Ranking six arrangements of Li₂⁴⁺ beside two charges −1/2 at R = 0.8 bohr

Two electrons (three for doublets and quartets) move in the continuum around fixed charges Z = 3, 3, −1/2 and −1/2, with X negative. In atomic units Ĥ is the sum of h = −∇²/2 − ΣZ/r for each electron and the Coulomb energies among the electrons and among the centres. With R = 0.8, the shapes are:
(a) Li(2), X(1) and X(2) form an equilateral triangle, at a distance R from Li(1) at its centre (C2v, in the yz plane)
(b) Li(1), X(1), Li(2) and X(2) go round a square of side R (D2h, in the xy plane, with Li(1) at (0.57, 0, 0) and X(1) at (0, 0.57, 0))
(c) Li(1), Li(2), X(1) and X(2) go round a square of side R (C2v, in the yz plane)
(d) Li(1), Li(2), X(1) and X(2) form a regular tetrahedron of edge R (C2v, with Li(1) at (0.40, 0, 0.08))
(e) X(1), Li(1), X(2) and Li(2) go round a rhombus of side R, whose angle at X(1) is 60° (D2h, in the xy plane, with X(1) at (0.69, 0, 0) and Li(1) at (0, 0.40, 0))
(f) Li(1), X(1), Li(2) and X(2) go round a rhombus of side R, whose angle at Li(1) is 60° (D2h, in the xy plane, with Li(1) at (0.69, 0, 0) and X(1) at (0, 0.40, 0))
How are their lowest singlets, triplets, doublets and quartets ordered?

Bounds are rounded outwards (lower ones down, upper ones up). Widths come from the printed bounds.

Each shape's own Coulomb energy, and certified bounds on its lowest one-electron levels, are:

shape | centres' energy | lower bounds on the levels of h
(a) | −2·(3/2)/0.8 + 9/0.8 − 2·(3/2)/1.3856 + (1/4)/1.3856 ≈ 5.515 | 1a₁ −8.181, 2a₁ −5.200, 1b₁ −2.962
(b) | −4·(3/2)/0.8 + (1/4)/1.1314 + 9/1.1314 ≈ 0.676 | 1ag −6.404, 1b₃u −5.184, 1b₁u −2.480
(c) | −2·(3/2)/0.8 + (1/4)/0.8 + 9/0.8 − 2·(3/2)/1.1314 ≈ 5.161 | 1a₁ −8.051, 1b₂ −5.200, 1b₁ −2.901
(d) | −4·(3/2)/0.8 + (1/4)/0.8 + 9/0.8 = 4.0625 | 1a₁ −7.831, 1b₁ −5.094, 1b₂ −2.742
(e) | −4·(3/2)/0.8 + 9/0.8 + (1/4)/1.386 ≈ 3.930 | 1ag −7.816, 1b₂u −5.087, 1b₁u −2.805
(f) | −4·(3/2)/0.8 + (1/4)/0.8 + 9/1.3856 ≈ −0.692 | 1ag −5.717, 1b₃u −5.093, 1b₁u −2.272

The electrons' repulsion is positive, so filling those levels gives a lower bound, called bare. Bazley's bound restores part of the repulsion, by the Cauchy–Schwarz inequality 1/r₁₂ ≥ (Q r₁₂ Q)⁻¹ on a set Q of orbital pairs. Correlated Gaussians give the upper bound. If that lies below Bazley's bound ρ on the next level of the same symmetry (or a later one, if several are treated together), their residual, weighted by the inverse kinetic energy, gives a third lower bound (Temple and Lehmann). The lowest singlet has no node and so is totally symmetric, while for other spins the lower bounds are taken over every symmetry and Gaussians are tried in the likeliest. The leading configurations' weights are uncertified. Energies below include the centres' own, unrounded. Each enclosure's width is divided by the difference between the table's highest and lowest upper bounds, and braces group overlapping enclosures.

singlet | lowest found | bare | Bazley | best enclosure | width
(a) | ¹A₁ (1a₁)² 98% | −10.847 | −9.240 | [−9.1396789, −9.1396378] | 0.0021%
(b) | ¹Ag (1ag)² 95% | −12.133 | −10.898 | [−10.834239, −10.834195] | 0.0023%
(c) | ¹A₁ (1a₁)² 98% | −10.942 | −9.354 | [−9.2521404, −9.2521281] | 0.00064%
(d) | ¹A₁ (1a₁)² 98% | −11.600 | −10.029 | [−9.9288010, −9.9287888] | 0.00063%
(e) | ¹Ag (1ag)² 98% | −11.702 | −10.131 | [−10.03105121, −10.03104161] | 0.00050%
(f) | ¹Ag (1ag)² 87% | −12.127 | −11.115 | [−11.0744151, −11.0743838] | 0.0016%

So (f) < (b) < (e) < (d) < (c) < (a), with (f) the lowest of these by at least 0.2401448. Of 15 comparisons with the upper bounds, the bare bounds settle 2, Bazley's 15 and the best 15. Without the centres' energy the order is (a) < (c) < (d) < (e) < (b) < (f).

triplet | lowest found | bare | Bazley | best enclosure | width
(a) | ³A₁ 1a₁ 2a₁ over 99% | −7.866 | −6.802 | [−6.7795444, −6.7794554] | 0.0022%
(b) | ³B₃u 1ag 1b₃u over 99% | −10.913 | −10.088 | [−10.0687584, −10.0687231] | 0.00088%
(c) | ³B₂ 1a₁ 1b₂ over 99% | −8.091 | −7.040 | [−7.0148948, −7.0148673] | 0.00068%
(d) | ³B₁ 1a₁ 1b₁ over 99% | −8.863 | −7.827 | [−7.8031968, −7.8030978] | 0.0025%
(e) | ³B₂u 1ag 1b₂u over 99% | −8.973 | −7.937 | [−7.9149041, −7.9148896] | 0.00036%
(f) | ³B₃u 1ag 1b₃u over 99% | −11.503 | −10.813 | [−10.7973495, −10.7973267] | 0.00057%

So (f) < (b) < (e) < (d) < (c) < (a), with (f) the lowest of these by at least 0.7285683. Of 15 comparisons with the upper bounds, the bare bounds settle 9, Bazley's 15 and the best 15. Without the centres' energy the order is (a) < (c) < (d) < (e) < (b) < (f).

doublet | lowest found | bare | Bazley | best enclosure | width
(b) | ²B₃u | −17.317 | −14.002 | [−13.8323, −13.8193] | 0.70%
(c) | ²B₂ | −16.142 | −12.156 | [−11.95694, −11.95150] | 0.29%
(d) | ²B₁ | −16.694 | −12.756 | [−12.5743, −12.5541] | 1.1%
(e) | ²B₂u | −16.789 | −12.850 | [−12.6734, −12.6493] | 1.3%

No doublet was sought for (a) or (f). For the others (b) < (e) < (d) < (c), with (b) the lowest of these by at least 1.1459. Of 6 comparisons with the upper bounds, the bare bounds settle 0, Bazley's 5 and the best 6. Without the centres' energy the order is (c) < (d) < (e) < (b).

quartet | lowest found | bare | Bazley | best enclosure | width
(b) | ⁴B₂g | −13.393 | −11.193 | [−11.193, −11.152] | 1.4%
(c) | ⁴A₂ | −10.992 | −8.334 | [−8.333, −8.2823] | 1.8%
(d) | ⁴B₁ | −11.605 | −9.066 | [−9.066, −9.021] | 1.6%
(e) | ⁴B₃g | −11.778 | −9.173 | [−9.1614, −9.1260] | 1.2%

No quartet was sought for (a) or (f). For the others (b) < (e) < (d) < (c), with (b) the lowest of these by at least 1.9906. Of 6 comparisons with the upper bounds, the bare bounds settle 1, Bazley's 6 and the best 6. Without the centres' energy the order is (c) < {(d), (e)} < (b).